Pairing of 8 active electrons in shells of a circular disc: quasi-spin bounds

Above 17 frozen levels, the model keeps three levels at ε = 0, 0.3, 2 (in model units), with room for Ω = 2, 2, 2 time-reversed pairs. All 8 electrons are paired (seniority 0). With p_j pairs in level j, and S₊ = Σ S_j₊ creating a pair in any state,
H = 0.6 p₂ + 4 p₃ − G S₊S₋, G = 0.5.
Bound the lowest energy E in this sector.

Bounds are rounded outwards (lower ones down, upper ones up), and the terms that go into them to the safe side. Gaps come from the printed numbers, unless stated otherwise.

The levels are quasi-spins 1, 1, 1, with S_j₊S_j₋ = p_j(Ω_j − p_j + 1). The Fermi sea p = (2, 2, 0) gives E ≤ 1.2 − 0.5·(2·1 + 2·1) = −0.8. The total quasi-spin is ≤ 3, so its Casimir gives S₊S₋ ≤ 4·3 = 12 and E ≥ 1.2 − 0.5·12 = −4.8. The state φ that attains 12 fills each level to 2/3, and has energy (2/3)·9.2 − 6 ≤ 0.134.

Schur complement. The state φ draws 4 of 6 places without replacement, so its energy variance is (4·2/5)·[32.72/6 − (9.2/6)²] ≤ 4.9636. Orthogonal to φ the quasi-spin is ≤ 2, so S₊S₋ ≤ 3·2 and H ≥ 1.2 − 0.5·6 = −1.8. With φ's energy rounded down, the lower root of (0.1333 − E)(−1.8 − E) = 4.9636 gives E ≥ −3.262.

Pair vibrations (RPA). Close the lowest two levels, with four pairs and energy 1.2. Let b = S_j₋/√Ω_j above and S_j₊/√Ω_j below. Then b†b is at most the number of excitations and [b, b†] ≤ 1, so Bogoliubov's sum of squares for true bosons, if stable, still bounds H from below. Give the bosons the coupling 0.29, and bound the other 0.21 of G by the Casimir. The modes solve
2/z + 2/(z − 0.6) + 2/(4 − z) = 1/0.29.
At z = 1.9812 the left side is at most 1.00949 + 1.44802 + 0.99069 < 1/0.29, so this chemical potential is stable, and the roots below that are ≤ 0.2373 and 1.9812. Their shifts from the closed levels give the zero-point energy, so E ≥ 1.2 − (0.2373 − 0) − (1.9812 − 0.6) − 0.21·12 ≥ −2.939.

Cauchy–Schwarz. Here the hole ordering S₊S₋ = S₋S₊ + 2 does better. With weights w = 0.25, 0.294, 0.456 of sum 1, S₋S₊ ≤ Σ S_j₋S_j₊/w_j, so H ≥ Σ f_j(p_j) − 1 with convex f_j:
f₁ = −(0.5/0.25)(p + 1)(2 − p), increments 0, 4.000
f₂ = 0.6 p − (0.5/0.294)(p + 1)(2 − p), increments 0.600, 4.001
f₃ = 4 p − (0.5/0.456)(p + 1)(2 − p), increments 4.000, 6.193
The 4 smallest increments end at 4.000 (next: 4.001) and give p = (2, 1, 1), so E ≥ 0 − 2.8014 + 1.807 − 1 ≥ −1.995.

Two-level pieces. Write H as a sum of two pieces, each with one step of the spectrum and a share of G, so that E is at least the sum of their minima. With q pairs above level k, a piece is tridiagonal in q, for two quasi-spins that Perron–Frobenius makes maximal.
k | piece | quasi-spins | q | lowest ≥
1 | 0.6 q − 0.015 S₊S₋ | 1, 2 | 2 to 4 | 1.0755
2 | 3.4 q − 0.485 S₊S₋ | 2, 1 | 0 to 2 | −2.9082
Piece 1 has diagonal (1.08, 1.68, 2.34) and off-diagonal −0.015·(√12, √8). Shifted by −1.0755, its pivots are 0.00450, 0.00450, 0.86 > 0.
Piece 2 has diagonal (−1.94, −0.48, 2.92) and off-diagonal −0.485·(√8, √12). Shifted by 2.9082, its pivots are 0.968, 0.485, 0.0033 > 0.
Summing both, E ≥ −1.833.

The projected BCS state (S₁₊ + 0.87 S₂₊ + 0.23 S₃₊)⁴|0⟩/4! has a squared norm of about 0.867, the t⁴ coefficient of (1 + t)² (1 + 0.7569 t)² (1 + 0.0529 t)². It has ⟨p⟩ ≈ 1.85, 1.80, 0.354 and, from unrounded values, Σ 2ε_j⟨p_j⟩ ≤ 2.49619 and ⟨S₊S₋⟩ ≥ 8.44331, so E ≤ 2.49619 − 0.5·8.44331 ≤ −1.7254. Barta's least and greatest local energies Hψ/ψ for a converged ψ > 0 (6 components, 10 ms) give −1.7351 ≤ E ≤ −1.7350, with ⟨p⟩ ≈ 1.85, 1.81, 0.343. That upper bound is a gain of 0.935 on the sea, of which this projected state misses 1.0%.

The column G = 0.5 gives the gap from each lower bound above to −1.7350, as a share of that gain. The other two use their own gains, and retuned, unrounded bounds.
method | G = 0.125 | G = 0.5 | G = 2 | time
Casimir | 2450% | 328% | 39% | <1 ms
Schur | 2997% | 163% | 1.8% | <1 ms
bosons | 11% | 129% | 23% | 40 ms
Cauchy–Schwarz | 0.38% | 28% | 36% | 30 ms
two-level pieces | 9.6% | 10% | 0.50% | 10 ms